Barta's rule for spinless fermions on a triangular prism

The bonds ⟨ij⟩ are 1–2, 1–3, 1–4, 2–3, 2–5, 3–6, 4–5, 4–6, 5–6. N fermions have H = Σ [V nᵢnⱼ − t(cᵢ†cⱼ + cⱼ†cᵢ)]. Does Barta's rule, that E₀ ≥ min Hψ/ψ for positive ψ, apply to the lowest level E₀ of the sector named? Enclose that level.
  (a) N = 3; t = −1 on 1–4, 2–5, 3–6 and 2 elsewhere; V = −1 on 1–4, 2–5, 3–6 and 6 elsewhere; even under the site swap (1 4)(2 5)(3 6) and even under the site swap (1 4)(2 6)(3 5)
  (b) N = 3; t = −1; V = −1; even under the site swap (1 4)(2 5)(3 6) and even under the site swap (1 4)(2 6)(3 5)

Bounds are rounded outwards (lower ones down, upper ones up). Percentages come from the rounded numbers as printed.

(a) Label each site by its occupation, and order the creation operators by site. A symmetry relabels them, and reordering gives a sign. The amplitudes (with their weights) are ψ₁ on 110100 (4), ψ₂ on 110010 (4), ψ₃ on 110001 (4), ψ₄ on 011010 (4). Configurations unrelated to these vanish in this sector. The weight w counts the configurations that share an amplitude, up to a sign. H is symmetric for the squared norm Σ wψ², and ⟨H⟩ = Σ wψ(Hψ)/Σ wψ². Now
  (Hψ)₁ = 2ψ₁ − 2ψ₂ − 2ψ₃
  (Hψ)₂ = −2ψ₁ + 4ψ₂ − 4ψ₃ + 2ψ₄
  (Hψ)₃ = −2ψ₁ − 4ψ₂ + 5ψ₃ − 2ψ₄
  (Hψ)₄ = 2ψ₂ − 2ψ₃ + 6ψ₄
The rule needs every off-diagonal element of H to be negative or zero. Around ψ₃ → ψ₂ → ψ₄ → ψ₃ the elements are −4, 2, −2. An odd number are positive, and changing the signs of amplitudes keeps the elements' product. So they cannot all be made negative, and the rule does not apply.

For an upper bound, ψ = (7, 7, 6, 0) has Hψ = (−12, −10, −12, 2) and ⟨H⟩ = (−336 − 280 − 288)/(196 + 196 + 144) = −113/67 ≤ −1.6865.

Making every off-diagonal element negative can only lower E₀, as replacing ψ by |ψ| shows, and then the rule holds. That matrix maps (10, 11, 10, 5) to (−22, −26, −24, −12), so E₀ ≥ −12/5 = −2.4. Completing squares keeps the signs:
  ⟨ψ|H + 2|ψ⟩ = 4(2ψ₁ − ψ₂ − ψ₃)² + 2(ψ₂ − ψ₃ + 4ψ₄)² + 18(ψ₂ − ψ₃)² + 4ψ₃² ≥ 0,
so E₀ ≥ −2.

Hence −2 ≤ E₀ ≤ −1.6865, a gap of 4.7% of the trial energy's depth below the best unsymmetrized configuration (at 5). Numerically (uncertified) E₀ ≈ −1.6934, so the lower bound has 98% of the slack.

(b) Now
  (Hψ)₁ = −2ψ₁ + ψ₂ + ψ₃
  (Hψ)₂ = ψ₁ − 3ψ₂ + 2ψ₃ − ψ₄
  (Hψ)₃ = ψ₁ + 2ψ₂ − 2ψ₃ + ψ₄
  (Hψ)₄ = −ψ₂ + ψ₃ − 4ψ₄
Around ψ₂ → ψ₁ → ψ₃ → ψ₂ the elements are 1, 1, 2, so again the rule does not apply.

For an upper bound, ψ = (0, 5, −4, 5) has Hψ = (1, −28, 23, −29) and ⟨H⟩ = (−560 − 368 − 580)/(100 + 64 + 100) = −377/66 ≤ −5.7121. Yet (1, 1, 3, 1) goes to (2, 3, −2, −2), from which the rule would give the false E₀ ≥ −2.

With its off-diagonal elements made negative, H maps (6, 12, 10, 11) to (−34, −73, −61, −66), so E₀ ≥ −61/10 = −6.1. Better,
  ⟨ψ|H + 23/4|ψ⟩ = (1/7)(−4ψ₂ + 4ψ₃ + 7ψ₄)² + (1/15)(15ψ₁ + 4ψ₂ + 4ψ₃)² + (11/7665)(73ψ₂ + 88ψ₃)² + (39/73)ψ₃² ≥ 0,
so E₀ ≥ −23/4.

Hence −5.75 ≤ E₀ ≤ −5.7121, a gap of 1.4% of the trial energy's depth below the best unsymmetrized configuration (at −3). Numerically E₀ ≈ −5.7177, so the lower bound has 85% of the slack.